Pairing of 8 active electrons in shells of a circular disc: quasi-spin bounds

Above 14 frozen levels, the model keeps six levels at ε = 0, 1.2, 1.6, 2.6, 2.9, 4.6 (in model units), with room for 2, 2, 1, 2, 2, 2 time-reversed pairs. Of the 8 electrons, one in level 4 and one in level 6 stay unpaired (seniority 2), and their fixed energy 7.2 is left out. With p_j pairs in level j, and S₊ = Σ S_j₊ creating a pair in any state,
H = 2.4 p₂ + 3.2 p₃ + 5.2 p₄ + 5.8 p₅ + 9.2 p₆ − G S₊S₋, G = 1.5.
Bound the lowest energy E in this sector.

Bounds are rounded outwards (lower ones down, upper ones up), and the terms that go into them to the safe side. Gaps come from the printed numbers, unless stated otherwise.

Blocking leaves Ω = 2, 2, 1, 1, 2, 1 places for 3 pairs. The levels are quasi-spins 1, 1, 1/2, 1/2, 1, 1/2, with S_j₊S_j₋ = p_j(Ω_j − p_j + 1). The Fermi sea p = (2, 1, 0, 0, 0, 0) gives E ≤ 2.4 − 1.5·(2·1 + 1·2) = −3.6. The total quasi-spin is ≤ 9/2, so its Casimir gives S₊S₋ ≤ 3·7 = 21 and E ≥ 2.4 − 1.5·21 = −29.1. The state φ that attains 21 fills each level to 1/3, and has energy (1/3)·34 − 31.5 ≤ −20.16.

Cauchy–Schwarz. With weights w = 0.28, 0.24, 0.11, 0.1, 0.19, 0.08 of sum 1, S₊S₋ ≤ Σ S_j₊S_j₋/w_j, so H ≥ Σ f_j(p_j) with convex f_j:
f₁ = −(1.5/0.28) p(3 − p), increments −10.71, 0
f₂ = 2.4 p − (1.5/0.24) p(3 − p), increments −10.10, 2.40
f₃ = 3.2 p − (1.5/0.11) p(2 − p), increments −10.44
f₄ = 5.2 p − (1.5/0.1) p(2 − p), increments −9.80
f₅ = 5.8 p − (1.5/0.19) p(3 − p), increments −9.99, 5.80
f₆ = 9.2 p − (1.5/0.08) p(2 − p), increments −9.55
The 3 smallest increments end at −10.10 (next: −9.99) and give p = (1, 1, 1, 0, 0, 0), so E ≥ −10.715 − 10.1 − 10.437 + 0 + 0 + 0 ≥ −31.26.

Pair vibrations (RPA). Close the lowest level, with two pairs and energy 0. Let b = S_j₋/√Ω_j above and S_j₊/√Ω_j below. Then b†b is at most the number of excitations and [b, b†] ≤ 1, so Bogoliubov's sum of squares for true bosons, if stable, still bounds H from below. Give the bosons the coupling 0.2, and bound the other 1.3 of G by the Casimir. The modes solve
2/z + 2/(2.4 − z) + 1/(3.2 − z) + 1/(5.2 − z) + 2/(5.8 − z) + 1/(9.2 − z) = 1/0.2.
At z = 1.495 the left side is at most 1.3378 + 2.2100 + 0.5866 + 0.2700 + 0.4646 + 0.1298 < 1/0.2, so this chemical potential is stable, and the root below that is ≤ 0.761. Its shift from the closed level gives the zero-point energy, and the extra pair counts at the chemical potential, so E ≥ 0 + 1.495 − (0.761 − 0) − 1.3·21 ≥ −26.57.

Two-level pieces. Write H as a sum of five pieces, each with one step of the spectrum and a share of G, so that E is at least the sum of their minima. With q pairs above level k, a piece is tridiagonal in q, for two quasi-spins that Perron–Frobenius makes maximal.
k | piece | quasi-spins | q | lowest ≥
1 | 2.4 q − 0.495 S₊S₋ | 1, 7/2 | 1 to 3 | −5.350
2 | 0.8 q − 0.18 S₊S₋ | 2, 5/2 | 0 to 3 | −2.670
3 | 2 q − 0.435 S₊S₋ | 5/2, 2 | 0 to 3 | −7.016
4 | 0.6 q − 0.12 S₊S₋ | 3, 3/2 | 0 to 3 | −2.071
5 | 3.4 q − 0.27 S₊S₋ | 4, 1/2 | 0 to 1 | −5.152
Piece 1 has diagonal (−2.055, −2.13, −0.225) and off-diagonal −0.495·(√24, √30). Shifted by 5.350, its pivots are 3.30, 1.44, 0.0036 > 0.
Piece 2 has diagonal (−1.08, −1.18, −0.56, 0.78) and off-diagonal −0.18·(√30, √48, 6). Shifted by 2.670, its pivots are 1.59, 0.879, 0.340, 0.020 > 0.
Piece 5 has diagonal (−4.86, −0.65) and off-diagonal −0.27·(√18). Shifted by 5.152, its pivots are 0.292, 0.0082 > 0.
Summing all five, E ≥ −22.26.

Barta. No off-diagonal element of H is positive, so E is at least the least local energy Hψ/ψ of any ψ > 0. With the amplitude Π x_j^p_j on each placement of the 3 pairs, Hψ/ψ = Σ 2ε_j p_j − G[3 + (Σ p_j/x_j)(Σ (Ω_j − p_j) x_j)]. For x = 1, 0.8176, 0.7639, 0.6673, 0.6434, 0.527, the five lowest of the 35 fillings p and the highest are
(0, 0, 0, 0, 2, 1): 20.8 − 1.5·(3 + 5.00602·5.0664) ≥ −21.744
(0, 0, 0, 1, 1, 1): 20.2 − 1.5·(3 + 4.9504·5.0425) ≥ −21.744
(0, 0, 0, 1, 2, 0): 16.8 − 1.5·(3 + 4.6071·4.9261) ≥ −21.743
(0, 0, 1, 1, 1, 0): 14.2 − 1.5·(3 + 4.3619·4.8056) ≥ −21.743
(0, 2, 1, 0, 0, 0): 8 − 1.5·(3 + 3.7553·4.4811) ≥ −21.742
(2, 0, 0, 0, 0, 1): 9.2 − 1.5·(3 + 3.8976·4.3532) ≥ −20.751
So E ≥ −21.744.

The projected BCS state (S₁₊ + 0.83 S₂₊ + 0.78 S₃₊ + 0.67 S₄₊ + 0.64 S₅₊ + 0.52 S₆₊)³|blocked⟩/3! has a squared norm of about 18.3, the t³ coefficient of (1 + t)² (1 + 0.6889 t)² (1 + 0.6084 t) (1 + 0.4489 t) (1 + 0.4096 t)² (1 + 0.2704 t). It has ⟨p⟩ ≈ 0.959, 0.751, 0.343, 0.270, 0.502, 0.176 and, from unrounded values, Σ 2ε_j⟨p_j⟩ ≤ 8.82885 and ⟨S₊S₋⟩ ≥ 20.186009, so E ≤ 8.82885 − 1.5·20.186009 ≤ −21.4501. Barta's least and greatest local energies Hψ/ψ for a converged ψ > 0 (35 components, 20 ms) give −21.4516 ≤ E ≤ −21.4515, with ⟨p⟩ ≈ 0.961, 0.747, 0.341, 0.271, 0.506, 0.174. That upper bound is a gain of 17.8515 on the sea, of which this projected state misses 0.0078%.

The column G = 1.5 gives the gap from each lower bound above to −21.4515, as a share of that gain. The other two use their own gains, and retuned, unrounded bounds.
method | G = 0.375 | G = 1.5 | G = 6 | time
Casimir | 283% | 43% | 9.2% | <1 ms
Cauchy–Schwarz | 91% | 55% | 39% | 60 ms
bosons | 131% | 29% | 6.5% | 0.2 s
two-level pieces | 61% | 4.5% | 0.26% | 0.1 s
Barta | 30% | 1.6% | 0.086% | 20 ms